Quantum Max Cut on a graph with 14 vertices and 30 edges

On 14 qubits, hᵢⱼ = (1 − SWAPᵢⱼ)/2 projects on a singlet. Bound the top eigenvalue λ of Σ hᵢⱼ over the 30 edges 1–2, 1–9, 1–11, 1–13, 2–3, 2–5, 2–7, 3–4, 3–5, 3–14, 4–5, 4–6, 4–10, 5–6, 5–7, 6–7, 6–12, 7–8, 8–9, 8–11, 8–13, 9–10, 9–12, 9–14, 10–11, 10–13, 11–12, 11–14, 12–13, 13–14.

Bounds are rounded outwards (lower ones down, upper ones up). Percentages come from the printed bounds, and the share of λ that the matching achieves is rounded down.

Any state's score bounds λ from below. A maximum cut, {1,4,5,7,8,10,12,14} | {2,3,6,9,11,13}, misses 2–3, 4–5, 4–10, 5–7, 7–8, and scores 25/2 as a product state. Singlets on the matching 1–13, 2–7, 3–5, 4–10, 6–12, 8–9, 11–14 leave 1/4 on the other edges, and score 7 + 23/4 = 12.75.

From above, a star of d edges has Σh ≤ (d+1)/2, so the positive parts of 2⟨h⟩ − 1 form a fractional matching. Its dual, yᵢ + yⱼ ≥ 1 with y = 1/2 on every vertex, gives λ ≤ (30 + 7)/2 = 18.5.

Squares of Hermitian operators are nonnegative, and expand by h² = h and {hᵢⱼ, hᵢₖ} = (hᵢⱼ + hᵢₖ − hⱼₖ)/2. Images are under the 60 symmetries generated by (11 13), (3 7)(4 6)(8 14)(10 12), (9 11) and (1 8)(2 7)(3 6)(12 14).
  (8 − 4h₁,₂ − 3(h₁,₉ + h₁,₁₁ + h₁,₁₃))² = 64 − 30h₁,₂ − 24(h₁,₉ + h₁,₁₁ + h₁,₁₃) − 6(h₂,₉ + h₂,₁₁ + h₂,₁₃) − 4.5(h₉,₁₁ + h₉,₁₃ + h₁₁,₁₃), weight 3, 5 images
  (5 − 2(h₁,₂ + h₂,₃ + h₂,₇) − 3h₂,₅)² = 25 − 9(h₁,₂ + h₂,₃ + h₂,₇) − 12h₂,₅ − 2(h₁,₃ + h₁,₇ + h₃,₇) − 3(h₁,₅ + h₃,₅ + h₅,₇), weight 10, 5 images
  (3 − (h₁,₉ + h₈,₉ + h₉,₁₀ + h₉,₁₂ + h₉,₁₄))² = 9 − 3(h₁,₉ + h₈,₉ + h₉,₁₀ + h₉,₁₂ + h₉,₁₄) − 0.5(h₁,₈ + h₁,₁₀ + h₁,₁₂ + h₁,₁₄ + h₈,₁₀ + h₈,₁₂ + h₈,₁₄ + h₁₀,₁₂ + h₁₀,₁₄ + h₁₂,₁₄), weight 36, 3 images
The weighted sum is ≥ 0, with constant 5×3×64 + 5×10×25 + 3×36×9 = 3182. Dropping non-edges, each coefficient of −h should reach 180:
  1–2, 3–14, 4–10, 6–12, 7–8: 3×30 + 10×9 = 180
  15 edges like 1–9: 3×24 + 36×3 = 180
  2–3, 2–7, 3–4, 4–6, 6–7: 2×10×9 = 180
  2–5, 3–5, 4–5, 5–6, 5–7: 10×12 + 2×10×3 = 180
So λ ≤ 3182/180 < 17.6778.

Diagonalization certifies 15.8950 ≤ λ ≤ 15.8951. Measured from the lower end, the stars are 16% off and these squares 11%. At level k of a hierarchy, a semidefinite program finds the best sum of squares of degree-k polynomials in Paulis or swaps:
  Pauli level 1 (13 moments): λ ≤ 24.2340, 52% off
  swap level 1 (205 moments): λ ≤ 16.4821, 3.7% off
  Pauli level 2 (205 moments, 0.2 s): λ ≤ 16.1754, 1.8% off

Uncertified ⟨h⟩ at swap level 1 (in brackets, one of several top eigenstates, symmetrized), for one edge of each symmetry class: 0.64 (0.58) on 1–2, 0.57 (0.58) on 1–9, 0.50 (0.40) on 2–3, 0.46 (0.48) on 2–5. The relaxation puts 24.006 on the 78 pairs within {1…13}, where a total spin ≥ 1/2 allows (13 − 1)(13 + 3)/8 = 24. That constraint with its symmetry images gains almost nothing.

Total spin 7 scores 0. For each lower total spin S, the top eigenvalue, and its bound from swap level 1 with ⟨hS²⟩ = S(S+1)⟨h⟩ imposed:
  S = 6, irrep [13,1], dimension 14 − 1 = 13: x/2 ≈ 4.246, where x³ − 16x² + 72x − 70 = 0; bound 4.249
  S = 5, irrep [12,2], dimension 91 − 14 = 77: 7.599; bound 7.839
  S = 4, irrep [11,3], dimension 364 − 91 = 273: 10.604; bound 10.869
  S = 3, irrep [10,4], dimension 1001 − 364 = 637: 12.793; bound 13.223
  S = 2, irrep [9,5], dimension 2002 − 1001 = 1001: 14.441; bound 14.948
  S = 1, irrep [8,6], dimension 3003 − 2002 = 1001: 15.648; bound 16.063
  S = 0, irrep [7,7], dimension 3432 − 3003 = 429: 15.895; bound 16.459
Only S = 0 and 1 have bounds reaching λ.

By the printed squares alone, the matching achieves 12.75/17.6778 ≥ 72.1% of λ.